Ising model on the rectangular lattice, with J₁, J₂, J₅ and Y

The infinite rectangular lattice consists of the integer points (x, y), with metric R² = x² + 2y². Each site has a spin σ = ±1, and H = Σ J σᵢσⱼ + Σ Y σᵢσⱼσₖσₗ, counting each pair once, with couplings labelled by symmetry class. Y acts on every image of the parallelogram (−1,0), (0,0), (0,1), (1,1) (2 per site).

class | R² | example | pairs per site
1 | 1 | (0,0) to (1,0) | 1
2 | 2 | (0,0) to (0,1) | 1
5 | 6 | (0,0) to (2,1) | 2

Bound the ground-state energy per site, E₀, for (J₁, J₂, J₅, Y) = (3, −1, 1, 1), (5, 1, −1, 1) and (3, 1, 1, 1).

With spatial averages C = ⟨σᵢσⱼ⟩ and U = ⟨σᵢσⱼσₖσₗ⟩, the energy per site is E = J₁C₁ + J₂C₂ + 2J₅C₅ + 2YU. An inequality that holds in every state of a small cluster can be averaged over all the cluster's symmetry images. That makes it a linear constraint on these moments in any configuration, periodic or not. Below, a, b, c, … are the values on a cluster's sites, in order, and brackets give the classes of their pairs. Each step adds a constraint that the last optimum violates, and minimizes E again. The steps were picked from a wider search, with the final certificate known.

For (3, −1, 1, 1), E = 3C₁ − C₂ + 2C₅ + 2U. Term by term, E ≥ −8 at the moments (C₁, C₂, C₅, U) = (−1, 1, −1, −1).
On the parallelogram a (0,1), b (0,0), c (−1,0), d (1,1) [bc, da in class 1; ab in 2; cd in 5], one of a = b, b ≠ c, c ≠ d, d ≠ a must fail. Their failure rates obey (1 − C₂)/2 + 2(1 + C₁)/2 + (1 + C₅)/2 ≥ 1, or L₁ = 2 + 2C₁ − C₂ + C₅ ≥ 0. It was −2 at the last optimum; now linear programming gives E ≥ −6 at (−1, −1, −1, −1).
On the parallelogram a (−1,0), b (0,0), c (0,1), d (1,1), add these lines, whose means follow the arrows:
  bc → C₂
  ad → C₅
  abcd → U
Over 2⁴ states the least sum is −1, so L₂ = 1 + C₂ + C₅ + U ≥ 0. It was −2; now E ≥ −5 at (−1, 0, 0, −1).
The certificate is E + 5 = (3/2)L₁ + (1/2)L₂ + (3/2)(1 + U), in which no term is negative. From above, a search of periodic cells suggests σ = −1 only where x ≡ 0, 1 mod 4 (4-site cell). Per cell 2 of 4, 0 of 4 and 8 of 8 pairs are antiparallel, and the moments are (0, 1, −1, −1), so E₀ = −5.
Relative to the ordering energy (a uniformly random configuration’s energy minus this one’s), 5, the gap went 60%, 20%, 0, and dropping one constraint reopens it to 60% (L₁) or 20% (L₂). The simpler choice of σ = −1 only where x + y ≡ 0 mod 2 (2-site cell) has moments (−1, −1, −1, 1), so the certificate's nonzero term is 1 + U = 2, and it lies (3/2)·2 = 3 above the lower bound.

For (5, 1, −1, 1), E = 5C₁ + C₂ − 2C₅ + 2U. With L₁ and L₂, E ≥ −10 at (−1, −1, 1, −1).
On the parallelogram a (1,1), b (−1,0), c (0,0), d (0,1) [bc, da in 1; cd in 2; ab in 5], one of a = b, b ≠ c, c ≠ d, d ≠ a must fail. Their failure rates obey (1 − C₅)/2 + 2(1 + C₁)/2 + (1 + C₂)/2 ≥ 1, or L₃ = 2 + 2C₁ + C₂ − C₅ ≥ 0. It was −2; now E ≥ −8 at (−1, 1, 1, −1).
On the sites of L₂, add:
  ab + cd → 2C₁
  abcd → U
Over 2⁴ states the least sum is −1, so L₄ = 1 + 2C₁ + U ≥ 0. It was −2; now E ≥ −5 at (0, −1, 1, −1).
The certificate is E + 5 = (1/2)L₃ + 2L₄ + (1/2)(1 + C₂) + (3/2)(1 − C₅). Take σ = −1 only where x + 2y ≡ 0, 1 mod 4 (4-site cell). Per cell 2 of 4, 4 of 4 and 0 of 8 pairs are antiparallel, which matches the optimum, so E₀ = −5.
Relative to the ordering energy, 5, the gap went 100%, 60%, 0, and dropping one constraint reopens it to 20% (L₃) or 60% (L₄). For general couplings the multipliers are (J₁ − 4Y)/2 on L₃, 2Y on L₄, (2J₂ + 4Y − J₁)/2 on (1 + C₂) and (4Y − J₁ − 4J₅)/2 on (1 − C₅). Varying Y alone, the proof holds for 3/4 ≤ Y ≤ 5/4. Below 3/4 the structure is beaten by σ = −1 only where x ≡ 0 mod 2 (2-site cell), with moments (−1, 1, 1, 1).

For (3, 1, 1, 1), E = 3C₁ + C₂ + 2C₅ + 2U. With L₁ to L₄, E ≥ −4 at (−1, −1, −1, 1).
The certificate is E + 4 = L₂ + L₄ + (1 + C₁) + (1 + C₅). Take σ = −1 only where x + y ≡ 0 mod 2 (2-site cell). Per cell 2 of 2, 2 of 2 and 4 of 4 pairs are antiparallel, which matches the optimum, so E₀ = −4.
Relative to the ordering energy, 4, dropping one constraint reopens the gap to 25% (L₂) or 25% (L₄). For general couplings the multipliers are J₂ on L₂, 2Y − J₂ on L₄, J₁ + 2J₂ − 4Y on (1 + C₁) and 2J₅ − J₂ on (1 + C₅). Varying J₅ alone, the proof holds for J₅ ≥ 1/2.

The searches whose results were kept took 0.04 s, with candidate clusters and inequalities already listed.